Bounds on the spin states of a dimer of σ-bonded four-orbital ions with 10 electrons

The cluster has eight orbitals and 10 electrons, with model parameters in eV:
- ion A: orbitals σ, a, b and c at ε = 0; U = 3, J = 0.7
- ion B: orbitals σ, a, b and c at ε = −1; U = 3, J = 0.7
Each atom has Σ εᵢnᵢ + U Σ nᵢ↑nᵢ↓, plus Kanamori's (U − 5J/2)nᵢnⱼ − 2J Sᵢ·Sⱼ + J(c†ᵢ↑c†ᵢ↓cⱼ↓cⱼ↑ + h.c.) for each pair of its orbitals. The hopping −t Σσ (c†ᵢσ cⱼσ + h.c.) has t = 1.4 for A(σ)–B(σ).

E(S) is this finite model's lowest energy with total spin S, measured from 21.3 eV, the rounded minimum without hopping. Which spin is lowest, and how much of the Hilbert space does a proof need?

Bounds are rounded outwards (lower ones down, upper ones up). Unless stated otherwise, differences and percentages come from the printed numbers, and those marked ≤ are rounded up.

Write n(s) for an atom with n electrons and spin s. The atomic multiplets used below are
- A: 3(3/2) at 2.7; 3(1/2) at 4.8; 4(2) at 5.4; 4(1) at 8.2; 4(0) at 9.6; 5(3/2) at 13.2; 5(1/2) at 15.3
- B: 5(3/2) at 8.2; 5(1/2) at 10.3 and 12.4; 6(1) at 15.9; 6(0) at 17.3; 7(1/2) at 24.5

Sort the states of spin S into classes by the multiplet on each atom. If a state's parts have lengths xₖ, then ⟨H⟩ ≥ Σ fₖxₖ² − 2Σ τₖₗxₖxₗ, where fₖ is class k's atomic energy and τₖₗ, for l < k, is the norm of the hopping between two classes. So this comparison matrix's lowest eigenvalue bounds E(S) from below. H also conserves the parity of the electron count in each of {A(σ), B(σ)}, A(a), A(b), A(c), B(a), B(b) and B(c), so each parity sector can have its own matrix, and E(S) is at least the least of their bounds. Numerically a lowest state lies in (even, odd, odd, odd, odd, even, even) for S = 1 and (odd, odd, odd, odd, odd, even, odd) for S = 2 and 3. There the matrix has 10 classes for S = 1, six classes for S = 2 and two classes for S = 3.

class | A B | f | τ to earlier rows, S = 1 | τ to earlier rows, S = 2 | τ to earlier rows, S = 3 | x² at the bound, S = 3 | true weight
1 | 4(2) 6(1) | 0 | – | – | – | 0.518 | 0.518
2 | 5(3/2) 5(3/2) | 0.1 | no such state | 0.990 to 1 | 1.40 to 1 | 0.482 | 0.482
3 | 4(2) 6(0) | 1.4 | no such state | – | no such state | – | –
4 | 5(1/2) 5(3/2) | 2.2 | no such state | – | no such state | – | –
5 | 5(3/2) 5(1/2) | 2.2 | 1.28 to 1 | 0.990 to 1, 1.40 to 3 | no such state | – | –
6 | 4(1) 6(1) | 2.8 | 0.572 to 5 | 0.990 to 2, 1.40 to 4, 0.990 to 5 | no such state | – | –
7 | 4(0) 6(1) | 4.2 | – | no such state | no such state | – | –
8 | 4(1) 6(0) | 4.2 | 0.808 to 5 | no such state | no such state | – | –
9 | 5(1/2) 5(1/2) | 4.3 | 1.14 to 6, 0.808 to 7, 0.808 to 8 | no such state | no such state | – | –
10 | 5(3/2) 5(1/2) | 4.3 | 0.904 to 1, 0.404 to 6, 0.572 to 8 | no such state | no such state | – | –
11 | 3(3/2) 7(1/2) | 5.9 | 1.57 to 1, 0.700 to 6, 0.990 to 8 | no such state | no such state | – | –
12 | 5(1/2) 5(1/2) | 6.4 | 0.808 to 6, 0.572 to 7, 0.572 to 8 | no such state | no such state | – | –
13 | 3(1/2) 7(1/2) | 8 | 1.40 to 6, 0.990 to 7, 0.990 to 8 | no such state | no such state | – | –

With their entries unrounded, the matrices' lowest eigenvalues are at least −1.1570, −1.3825 and −1.3509. Next, keep all states below a cut in f. Alone they give an upper bound. Keeping their coupling to the rest, whose own block is replaced by floors from its comparison matrix, gives a lower bound. For S = 3 the cuts keep 22, 28 and 28 of 28 states. The last row is a verified diagonalization, and the others took 15 s in all.

method | E(1) | E(2) | E(3)
classes by charge alone | ≥ −2.629 | ≥ −2.623 | ≥ −1.637
classes by multiplet | ≥ −2.762 | ≥ −2.486 | ≥ −1.637
classes by multiplet and parity | ≥ −1.168 | ≥ −1.383 | ≥ −1.351
cut at 1 eV | [−1.168, −0.523] | [−1.383, −0.941] | [−1.351, −1.350]
cut at 3 eV | [−1.142, −0.940] | [−1.156, −1.155] | [−1.351, −1.350]
cut at 6 eV | [−1.131, −1.130] | [−1.156, −1.155] | [−1.351, −1.350]
all states | [−1.1302, −1.1301] | [−1.1555, −1.1554] | [−1.3509, −1.3508]

For S = 3 the multiplet bound in the sector shown is tight to 10⁻⁶ eV before rounding. Finer classes needn't help: for S = 1, splitting the charge classes by multiplet lowers the bound. The ground state is a septet, as the same diagonalization puts the spins not shown at or above −1.01 eV, and the quintet is 195.3 to 195.5 meV higher. Given its upper bound, the rows down to the cut at 3 eV already exclude the other spins shown. Comparing the bounds by multiplet and parity with each other would wrongly favour S = 2. Successive intervals from S = 1 are in the ratio 1 : 7.72, where a Heisenberg coupling gives 1 : 3/2 and pure double exchange gives equal ones.

With every hopping scaled, the bound by multiplet and parity and a numerical eigenvector give these brackets.

factor | E(1) | E(2) | E(3) | width/|E(3)|
0.25 | [−0.1447, −0.1402] | [−0.2287, −0.2239] | [−0.30356, −0.30355] | ≤0.01%
0.5 | [−0.409, −0.374] | [−0.555, −0.518] | [−0.65179, −0.65178] | ≤0.01%
1.5 | [−2.474, −2.203] | [−2.392, −2.020] | [−2.05060, −2.05059] | ≤0.01%
2 | [−4.206, −3.405] | [−3.500, −3.248] | [−2.75045, −2.75044] | ≤0.01%